Seven neutrons in the 0h11/2 shell with a hexadecapole force: bounds on the lowest I = 7/2 level

Seven neutrons occupy one j = 11/2 orbit, a finite basis of 12 states. In MeV,
H = −n₀ − 0.27 n₂ + 0.43 n₄ + 0.09 n₆ − 0.4 n₈ + 0.48 n₁₀,
where n_J counts the pairs of angular momentum J = 0, 2, …, 10. The pair energies are those of a pure hexadecapole–hexadecapole attraction, rounded. Bound E, the lowest of the four levels with total spin I = 7/2.

Bounds are rounded outwards (lower ones down, upper ones up), and the certificate's collected terms down. Gaps and percentages come from the printed numbers.

⟨H⟩ depends only on the mean n_J ≥ 0, so minimizing it under any conditions that every state obeys bounds E from below. There are 7·6/2 = 21 pairs, so E ≥ 21·(−1) = −21. Written as a sum over pairs, I² fixes X = 6 n₂ + 20 n₄ + 42 n₆ + 72 n₈ + 110 n₁₀ at I(I + 1) + 7·5·j(j + 1) = 63/4 + 5005/4 = 1267. These sum rules give −10.45, at n₀ = 245/72 and n₈ ≈ 17.60.

The square of the rank-k multipole operator (k = 2, …, 11) can't be negative. Recoupled into pairs, it is G_k = 7 + 2 Σ R_k(J) n_J ≥ 0, with R_k(J) = −12{11/2 11/2 J; 11/2 11/2 k} (a 6j symbol). The five holes form pairs too. In a channel of w = 2J + 1 states, reordering the operators counts h_J = n_J + w(1 − 2·7/12) ≥ 0 of them, so n₀ ≥ 1/6, n₂ ≥ 5/6, n₄ ≥ 3/2, n₆ ≥ 13/6, n₈ ≥ 17/6 and n₁₀ ≥ 7/2. With v particles unpaired (the seniority), the quasi-spin Casimir gives n₀ = (7 − v)(7 − v)/24. The levels divide into 1 with v = 3 and 3 with v = 5, so n₀ ≤ 2/3.

Of these 17 inequalities the minimum violates nine. Each step imposes the violated one that raises the bound most. Only the closest runners-up are named, and bounds come from the unrounded minima.
1. G₇ = 7 − (461890 n₀ − 204782 n₂ + 127585 n₄ − 114855 n₆ + 182055 n₈ + 27775 n₁₀)/230945 is −13.7 there. Imposing G₇ ≥ 0 gives E ≥ −5.97, at n₂ ≈ 4.89, n₈ ≈ 14.07 and n₁₀ ≈ 2.04. In its place, n₀ ≤ 2/3 would give −8.42, n₁₀ ≥ 7/2 would give −8.47 and n₄ ≥ 3/2 would give −8.55.
2. Imposing n₄ ≥ 3/2 gives E ≥ −3.93, at n₂ ≈ 4.28, n₄ = 3/2, n₈ ≈ 12.18 and n₁₀ ≈ 3.04. In its place, G₈ (which was −4.8) would give −4.47, n₁₀ ≥ 7/2 would give −5.16 and G₆ (which was −3.9) would give −5.46.
3. G₈ = 7 + (4862 n₀ − 2482 n₂ + 1921 n₄ − 1335 n₆ − 1173 n₈ − 77 n₁₀)/2431 is −2.16 there. Imposing G₈ ≥ 0 gives E ≥ −3.26, at n₀ ≈ 0.648, n₂ ≈ 4.27, n₄ = 3/2, n₈ ≈ 10.34 and n₁₀ ≈ 4.25. In its place, G₆ (which was −3.2) would give −3.52.
4. Imposing n₆ ≥ 13/6 gives E ≥ −3.08, at n₀ ≈ 0.561, n₂ ≈ 2.88, n₄ = 3/2, n₆ = 13/6, n₈ ≈ 10.50 and n₁₀ ≈ 3.39. In its place, G₆ (which was −1.3) would give −3.13.
5. Imposing n₁₀ ≥ 7/2 gives E ≥ −3.02, at n₀ ≈ 0.621, n₂ ≈ 2.88, n₄ = 3/2, n₆ = 13/6, n₈ ≈ 10.33 and n₁₀ = 7/2.
Now all 17 hold, and G₈ is no longer tight. For a certificate, subtract the conditions with rounded multipliers, collect terms, and give all 21 pairs the lowest coefficient:
H ≥ H − 0.2441 G₇ − 0.9921 h₄ − 0.3029 h₆ − 0.5564 h₁₀ − 0.004225 (X − 1267)
≥ 7.7362 − 0.5118 n₀ − 0.5118 n₂ − 0.5118 n₄ − 0.5118 n₆ − 0.5118 n₈ − 0.5118 n₁₀
≥ 7.7362 − 21·0.5118 ≥ −3.02.
Leaving out one group at a time, the linear program falls to −3.25 without the hole pairs and to −3.05 without the odd-rank G_k, and can spare seniority or the even-rank G_k.

Trial states in this sector bound E from above. The one of seniority 3, with n_J ≈ 0.67, 1.95, 3.60, 4.06, 4.39, 6.33, gives E ≤ 2.01. One of greatest G₂, with n_J ≈ 0.22, 3.16, 3.11, 3.88, 3.87, 6.77, gives E ≤ 2.32. The best I = 7/2 vector in 43 determinants (40 ms), with n_J ≈ 0.35, 1.89, 3.09, 4.47, 5.96, 5.24, gives E ≤ 1.01. The best vector's excess of 4.03 MeV over −3.02 comes from the certificate's terms (multiplier times value in the unrounded state), led by 0.9921·1.59 for h₄ (39%), 0.5564·1.74 for h₁₀ (24%), 0.2441·3.17 for G₇ (19%) and 0.3029·2.31 for h₆ (17%). The other 1% is rounding.

For O of the form a†a†a† (T1) or a†a†a (T2), the three-body terms of O†O + OO† ≥ 0 cancel, which leaves 28 matrix conditions on the n_J, of size ≤ 6. Step 5 violates 18, above all T2 at rank 9/2. That one implies 157 n₀ − 49 n₂ + 103 n₄ + 97 n₆ − 51 n₈ − 17 n₁₀ ≥ 0, where step 5 has −265, and this cut alone gives −2.30. With all 28, a minimum (uncertified) has n_J ≈ 0.67, 2.13, 1.86, 3.64, 8.78, 3.93.
conditions | E ≥ | gap | time
sum rules | −10.45 | 1288% | <1 ms
linear program | −3.02 | 453% | 2 ms
+ T1 | −2.36 | 379% | 20 ms
+ T2 | −1.74 | 309% | 50 ms
Gaps to the upper bound are shares of the 0.89 MeV of binding below 1.90, the mean energy of all states. So −1.74 ≤ E ≤ 1.01 MeV, with the lower bound from the T2 row, whose own certificate isn't printed.

Adding ⟨H⟩ ≤ 1.01 and extremizing each n_J encloses its mean in the true lowest state.
J | linear program | + T1, T2
0 | 0.16 to 0.67 | 0.16 to 0.67
2 | 0.83 to 4.23 | 1.04 to 3.34
4 | 1.50 to 4.80 | 1.70 to 4.23
6 | 2.16 to 8.30 | 2.55 to 6.44
8 | 4.00 to 10.33 | 4.69 to 8.79
10 | 3.50 to 6.77 | 3.91 to 6.33